Three charges, L = 1 with even parity: a lower bound from the local energy, built term by term

Particles 1, 2 and 3 move with masses 1, 1 and 1 and charges −1, −1 and 4, and their centre of mass is at rest. The distances of 1 and 2 from 3 are a and b, and from each other u. Throughout, ∇² stands for Σ∇ᵢ²/mᵢ and ∇f·∇g for Σ∇ᵢf·∇ᵢg/mᵢ, summed over the moving particles. E is the lowest level with orbital angular momentum 1 and even parity. In units with ħ = 1, in which the Coulomb energy of unit charges at unit distance is 1,
  H = −∇²/2 + V, with V = −4/a − 4/b + 1/u.
A large variational calculation gives E ≈ −1.75237 (computed), and the continuum for this symmetry starts at −1 (the symmetry rules out s orbitals). The task is to prove a lower bound without a basis set.

Use Hylleraas's coordinates s = a + b, t = a − b and u. Let p = ab, and let c = (a² + b² − u²)/(2ab) be the cosine of the angle at 3. So V = 1/u − 4s/p, and the configurations are |t| ≤ u ≤ s. The Cartesian coordinates x₁, y₁, x₂, y₂ are measured from 3. The lowest state with angular momentum 0 about the z axis is unique and has no nodes beyond those that its symmetry forces, so it is χ times a function of s, t and u that is even in t, where χ = x₁y₂ − y₁x₂. As ∇²χ = 0, ∇²(χf) = χΔf, where Δf = ∇²f + 2∇χ·∇f/χ. Then
  |∇s|² = 4 + 2c, |∇t|² = 4 − 2c, |∇u|² = 2, ∇s·∇t = 0, ∇s·∇u = s(1 − c)/u, ∇t·∇u = t(1 + c)/u, Δs = 8s/p, Δt = −8t/p, Δu = 8/u.

The local energy of φ = χ exp(−S) is
  W = Hφ/φ = V + ΔS/2 − |∇S|²/2.
For any state ψ of this form, integration by parts gives ⟨ψ|H − W|ψ⟩ = ∫|∇ψ − ψ∇φ/φ|²/2 ≥ 0, so E ≥ inf W (Barta's inequality). Here S must be finite inside the region. It may have cusps, but no kink across a surface, which would add a delta function to W. W is concave in the coefficients of S, so optimizing them is a convex problem with one constraint for each configuration, and only a few constraints are active. Adding a multiple of f to S changes W at the rate Δf/2 − ∇S·∇f. It can raise the best bound by at most its coefficient times the sum of these rates, weighted by the active constraints' Lagrange multipliers. Limits are for ε → 0⁺. Where W diverges, the constraint is that its leading coefficient is not negative, and the rates are those of that coefficient. The rates use the printed coefficients. Multipliers and optimized values are only computed. The multipliers add up to 1, apart from those where W diverges, and negligible ones are left out. “Proved” means that W ≥ the bound, with its denominators cleared, was verified rigorously for all configurations by Bernstein subdivision. Proved bounds are rounded down, and the gaps and their percentages come from the bounds and E as printed.

Start with S = αs + βu, for which
  W = (4β + 1)/u − 2α² − β² − αβs(1 − c)/u + 4(α − 1)s/p − α²c.
With β = 0 and α = 1, E ≥ −3 is proved, which leaves a gap of 1.2 to the computed E.
At the optimum, the active constraints are:
  (1) s = 2/ε, t = 1/ε, u = 1/ε (both far away, in line on the same side of 3): W → −3α² − β², multiplier 1
  (2) s = 5 + ε, t = 5, u = 5 (particle 2 at 3, in line on the same side of 3): εW → 8α − 8, multiplier 0.75

Each new term comes from a scan of simple ones, with constants sized from the variational wave function. Every candidate in turn is added, with all the coefficients roughly optimized, and one is picked by how much of the gap it closes, with a penalty for a long Δf. The other candidates shown are sampled afterwards, favouring those that gain, but leaving out any that beat it or nearly tie. Pairs of the candidates shown are tried too, though some may be skipped. A pair is kept only if it looks clearly better than those tried that include the term picked and have no tiny coefficient. The search also tries dropping a term that it added earlier, or changing any constant in it. These tries are reported only when they are adopted.

Round 1. About 100 candidates are tried for a term γf, including these:
  f = t²/s, Δf = 4(2 − c)/s + 4t²(2 + c)/s³ − 24t²/(sp).
  f = t²/(s + u), Δf = 4(s²u − 4st² − 19t²u + 2u³)/(u(s + u)(s² − t²)).
  f = t²/u, Δf = −4t²(2 + c)/u³ + 4(2 − c)/u − 16t²/(up).
  f = ln(30 + s + u), Δf = 8/(u(30 + s + u)) + 8s/(p(30 + s + u)) − 2(3 + c)/(30 + s + u)² + 2s(c − 1)/(u(30 + s + u)²).
  f = ln(10 + a) + ln(10 + b), Δf = 8/(a(10 + a)) − 2/(10 + a)² + 8/(b(10 + b)) − 2/(10 + b)².
  f = ln(10 + a²) + ln(10 + b²), Δf = 20/(10 + a²) − 8a²/(10 + a²)² + 20/(10 + b²) − 8b²/(10 + b²)².
  f = u²/(s + u), Δf = 4(5s² − 4su − 3t² − 2u²)/((s + u)(s² − t²)).
With all the coefficients optimized again:
  f | rates at (1), (2) | weighted sum | best γ | bound
  t²/s | 1.5, −24 | −17 | −0.062 | −2.53
  t²/(s + u) | 0.67, −10 | −6.8 | −0.12 | −2.45
  t²/u | 0, −16 | −12 | −0.066 | −2.47
  ln(30 + s + u) | 0, 0.2 | 0.15 | no gain (meaning under about 1% of what is left to gain)
  ln(10 + a) + ln(10 + b) | 0, 0.8 | 0.6 | 15 | −1.98
  ln(10 + a²) + ln(10 + b²) | 0, 0 | 0 | no gain
  u²/(s + u) | 0.67, −2 | −0.83 | no gain
Keep ln(10 + a) + ln(10 + b), so that S = αs + βu + γ(ln(10 + a) + ln(10 + b)).
With γ = 15, β = 0.3 and α = −0.38, E ≥ −1.99 is proved, which leaves a gap of 0.24.
At the optimum, the active constraints are:
  (1) s = 4.88, t = 2.39, u = 3.24 (62° apart as seen from 3): multiplier 0.97
  (2) s = 1/ε + 2.1, t = 1/ε, u = 1/ε + 2.1 (particle 1 far away, in line on opposite sides of 3): multiplier 0.03
Constraint (2) lies on s = 1/ε + ℓ, t = 1/ε, u = 1/ε + ℓ for some ℓ, where
  W → 8(α − 1)/ℓ + 8γ/(ℓ(10 + 0.5ℓ)) − (3γ² + 4γ)/(4(10 + 0.5ℓ)²) − (α + β + 0.5γ/(10 + 0.5ℓ))².

Round 2. About 90 candidates are tried for a term δf, including these:
  f = ln(10 + s²), Δf = 4(2 + c)/(10 + s²) + 16s²/(p(10 + s²)) − 8s²(2 + c)/(10 + s²)².
  f = ln(10 + s + u), Δf = 8/(u(10 + s + u)) + 8s/(p(10 + s + u)) − 2(3 + c)/(10 + s + u)² + 2s(c − 1)/(u(10 + s + u)²).
  f = t²/(3 + u)², Δf = 4(2 − c)/(3 + u)² − 16t²/(p(3 + u)²) − 8t²(3 + c)/(u(3 + u)³) + 12t²/(3 + u)⁴.
  f = t²/u.
  f = t²/(20 + s)², Δf = 4(2 − c)/(20 + s)² − 16t²/(p(20 + s)²) − 16st²/(p(20 + s)³) + 12t²(2 + c)/(20 + s)⁴.
With all the coefficients optimized again:
  f | rates at (1), (2) | weighted sum | best δ | bound
  ln(10 + s²) | −0.078, 0 | −0.076 | −1.6 | −1.898
  ln(10 + s + u) | −0.011, 0 | −0.011 | −2.6 | −1.949
  t²/(3 + u)² | −0.20, 0 | −0.19 | −0.45 | −1.917
  t²/u | −2.3, 1.7 | −2.2 | −0.063 | −1.875
  t²/(20 + s)² | −0.011, 0 | −0.011 | −8.0 | −1.923
Keep t²/u, so that S = αs + βu + γ(ln(10 + a) + ln(10 + b)) + δt²/u.
With δ = −0.063, γ = 4, β = 0.28 and α = 0.5, E ≥ −1.881 is proved, which leaves a gap of 0.13.
At the optimum, the active constraints are:
  (1) s = 4.5, t = 0.5, u = 2.8 (76° apart as seen from 3): multiplier 0.51
  (2) s = 4.4, t = 0, u = 2.7 (76° apart as seen from 3): multiplier 0.39
  (3) s = 7.7, t = 6.3, u = 6.3 (in line on the same side of 3): multiplier 0.1
  (4) s = ε, t = 0, u = ε (both at 3, in line on opposite sides of 3): εW → 16α + 4β + 8γ/5 + 6δ − 15, multiplier 0.014
Constraint (2) lies on t = 0, where
  W = −2δ(s² − 2u²)/(s²u) + 16(α − 1)/s + (4β + 4δ + 1)/u + 16γ/(s(10 + 0.5s)) − 2γ/(10 + 0.5s)² − 3(s² − u²)(α + γ/(10 + 0.5s))²/s² − (αu/s + β + γu/(s(10 + 0.5s)))².

Round 3. About 90 candidates are tried for a term ηf, including these:
  f = t²/(3 + t²), Δf = 4(2 − c)/(3 + t²) − 16t²/(p(3 + t²)) + 20t²(c − 2)/(3 + t²)² + 16t⁴/(p(3 + t²)²) + 16t⁴(2 − c)/(3 + t²)³.
  f = t²/(10 + t²), Δf = 4(2 − c)/(10 + t²) − 16t²/(p(10 + t²)) + 20t²(c − 2)/(10 + t²)² + 16t⁴/(p(10 + t²)²) + 16t⁴(2 − c)/(10 + t²)³.
  f = t²/(20 + s), Δf = 4(2 − c)/(20 + s) − 16t²/(p(20 + s)) − 8st²/(p(20 + s)²) + 4t²(2 + c)/(20 + s)³.
  f = u²/(s + u).
  f = ln(50 + u²), Δf = 20/(50 + u²) − 8u²/(50 + u²)².
With all the coefficients optimized again:
  f | rates at (1), (2), (3), (4) | weighted sum | best η | bound
  t²/(3 + t²) | 0.59, 1.2, −0.12, 0 | 0.76 | no gain
  t²/(10 + t²) | 0.27, 0.35, −0.30, 0 | 0.24 | no gain
  t²/(20 + s) | 0.13, 0.14, −2.5, 0 | −0.13 | −0.079 | −1.874
  u²/(s + u) | 0.096, 0.12, 0.071, −1 | 0.089 | 0.61 | −1.842
  ln(50 + u²) | 0.012, 0.017, 0.050, 0 | 0.018 | 2.6 | −1.847
Keep u²/(s + u), so that S = αs + βu + γ(ln(10 + a) + ln(10 + b)) + δt²/u + ηu²/(s + u).
With η = 0.6, δ = −0.05, γ = 8, β = −0.13 and α = 0.26, E ≥ −1.845 is proved, which leaves a gap of 0.093.
At the optimum, the active constraints are:
  (1) s = 4.85, t = 0, u = 2.73 (69° apart as seen from 3): multiplier 0.93
  (2) s = 3.9, t = 3.3, u = 3.9 (in line on opposite sides of 3): multiplier 0.07

Round 4. Try other constants in the term ln(10 + a) + ln(10 + b), written as ln(k + a) + ln(k + b):
  k = 2: −1.826
  k = 5: −1.829
Keep k = 2, so that S = αs + βu + γ(ln(2 + a) + ln(2 + b)) + δt²/u + ηu²/(s + u).
With η = 0.76, δ = −0.045, γ = 1, β = −0.227 and α = 0.71, E ≥ −1.828 is proved, which leaves a gap of 0.076.
At the optimum, the active constraints are:
  (1) s = 4.68, t = 0, u = 2.63 (68° apart as seen from 3): multiplier 0.674
  (2) s = 12.1, t = 10, u = 10 (in line on the same side of 3): multiplier 0.16
  (3) s = 2.6, t = 0, u = 2.6 (in line on opposite sides of 3): multiplier 0.16
  (4) s = 6.2, t = 3.8, u = 4.7 (69° apart as seen from 3): multiplier 0.006
  (5) s = 5 + ε, t = 0, u = ε (particles 1 and 2 together): εW → 4β + 2δ + 1, multiplier 0.0048
Constraint (3) lies on s = u, t = 0, where
  W = (16α + 4β + 6δ − η − 15)/u + 16γ/(u(2 + 0.5u)) − 2γ/(2 + 0.5u)² − (α + β + 0.5η + γ/(2 + 0.5u))².

Round 5. About 90 candidates are tried for a term ζf, including these:
  f = ln(3 + u), Δf = 8/(u(3 + u)) − 2/(3 + u)².
  f = ln(3 + a²) + ln(3 + b²), Δf = 20/(3 + a²) − 8a²/(3 + a²)² + 20/(3 + b²) − 8b²/(3 + b²)².
  f = 1/(30 + s + u), Δf = −8/(u(30 + s + u)²) − 8s/(p(30 + s + u)²) + 4(3 + c)/(30 + s + u)³ + 4s(1 − c)/(u(30 + s + u)³).
  f = u³/s², Δf = 12u(2 + c)/s² + 12u³(2 + c)/s⁴ − 16u³/(s²p).
  f = ln(50 + u²).
With all the coefficients optimized again:
  f | rates at (1), (2), (3), (4), (5) | weighted sum | best ζ | bound
  ln(3 + u) | −0.0082, 0.0042, −0.17, −0.053, 1.3 | −0.026 | −0.44 | −1.819
  ln(3 + a²) + ln(3 + b²) | −0.59, 0.71, 2.4, 0.37, 0 | 0.10 | 0.034 | −1.823
  1/(30 + s + u) | 0.00067, 0.00014, −0.0023, 0.00023, −0.0033 | 0.000092 | 60 | −1.822
  u³/s² | 1.2, 1.9, −10, 0.69, 0 | −0.48 | −0.0065 | −1.824
  ln(50 + u²) | 0.039, 0.013, −0.046, −0.026, 0 | 0.021 | 1.2 | −1.813
Keep ln(50 + u²), so that S = αs + βu + γ(ln(2 + a) + ln(2 + b)) + δt²/u + ηu²/(s + u) + ζ ln(50 + u²).
With ζ = 1, η = 0.57, δ = −0.065, γ = 0.7, β = −0.216 and α = 0.75, E ≥ −1.816 is proved, which leaves a gap of 0.064.
At the optimum, the active constraints are:
  (1) s = 4.32, t = 0, u = 2.54 (72° apart as seen from 3): multiplier 0.63
  (2) s = 8.46, t = 5.91, u = 6.9 (72° apart as seen from 3): multiplier 0.33
  (3) s = 1.6, t = 0, u = 1.6 (in line on opposite sides of 3): multiplier 0.04
  (4) s = 5 + ε, t = 0, u = ε (particles 1 and 2 together): εW → 4β + 2δ + 1, multiplier 0.022

Round 6. About 80 candidates are tried for a term κf, including these:
  f = a²/(10 + a) + b²/(10 + b), Δf = 20/(10 + a) − 16a/(10 + a)² + 4a²/(10 + a)³ + 20/(10 + b) − 16b/(10 + b)² + 4b²/(10 + b)³.
  f = u²/(2 + s), Δf = 20/(2 + s) + 4s(c − 1)/(2 + s)² − 8su²/(p(2 + s)²) + 4u²(2 + c)/(2 + s)³.
  f = t²/s.
  f = t²/(10 + u), Δf = 4(2 − c)/(10 + u) − 16t²/(p(10 + u)) − 4t²(3 + c)/(u(10 + u)²) + 4t²/(10 + u)³.
  f = t²/(5 + s), Δf = 4(2 − c)/(5 + s) − 16t²/(p(5 + s)) − 8st²/(p(5 + s)²) + 4t²(2 + c)/(5 + s)³.
With all the coefficients optimized again:
  f | rates at (1), (2), (3), (4) | weighted sum | best κ | bound
  a²/(10 + a) + b²/(10 + b) | 0.083, −0.45, 1.4, 0 | −0.040 | −0.24 | −1.810
  u²/(2 + s) | 0.48, −0.45, −1.1, 0 | 0.11 | 0.029 | −1.811
  t²/s | 0.78, −2.6, 3.8, 0 | −0.21 | −0.011 | −1.812
  t²/(10 + u) | 0.27, −1.4, 0.52, 0 | −0.27 | −0.14 | −1.791
  t²/(5 + s) | 0.36, −1.7, 0.91, 0 | −0.30 | −0.12 | −1.798
Some of their pairs, including the one that looked best, as κf + νg:
  f | g | best κ, ν | bound
  u²/(2 + s) | t²/(10 + u) | 0.080, −0.21 | −1.782
  t²/s | t²/(5 + s) | 0.0034, −0.10 | −1.798
  u²/(2 + s) | t²/(5 + s) | 0.12, −0.14 | −1.777
  a²/(10 + a) + b²/(10 + b) | t²/(5 + s) | −0.068, −0.10 | −1.798
Keep u²/(2 + s) and t²/(5 + s), so that S = αs + βu + γ(ln(2 + a) + ln(2 + b)) + δt²/u + ηu²/(s + u) + ζ ln(50 + u²) + κu²/(2 + s) + νt²/(5 + s).
With ν = −0.14, κ = 0.12, ζ = 1.6, η = 0.31, δ = −0.023, γ = 0.554, β = −0.234 and α = 0.755, E ≥ −1.778 is proved, which leaves a gap of 0.026.

In all, S = 0.755s − 0.234u + 0.554(ln(2 + a) + ln(2 + b)) − 0.023t²/u + 0.31u²/(s + u) + 1.6 ln(50 + u²) + 0.12u²/(2 + s) − 0.14t²/(5 + s)
gives E ≥ −1.778. The gap is 2.1% of the first one, and 3.4% of the binding energy. Optimized, all the terms give −1.777, and leaving out one that was added earlier would give:
  without ln(2 + a) + ln(2 + b): −2.15
  without t²/u: −1.791
  without u²/(s + u): −1.785
  without ln(50 + u²): −1.801
  without u²/(2 + s): −1.798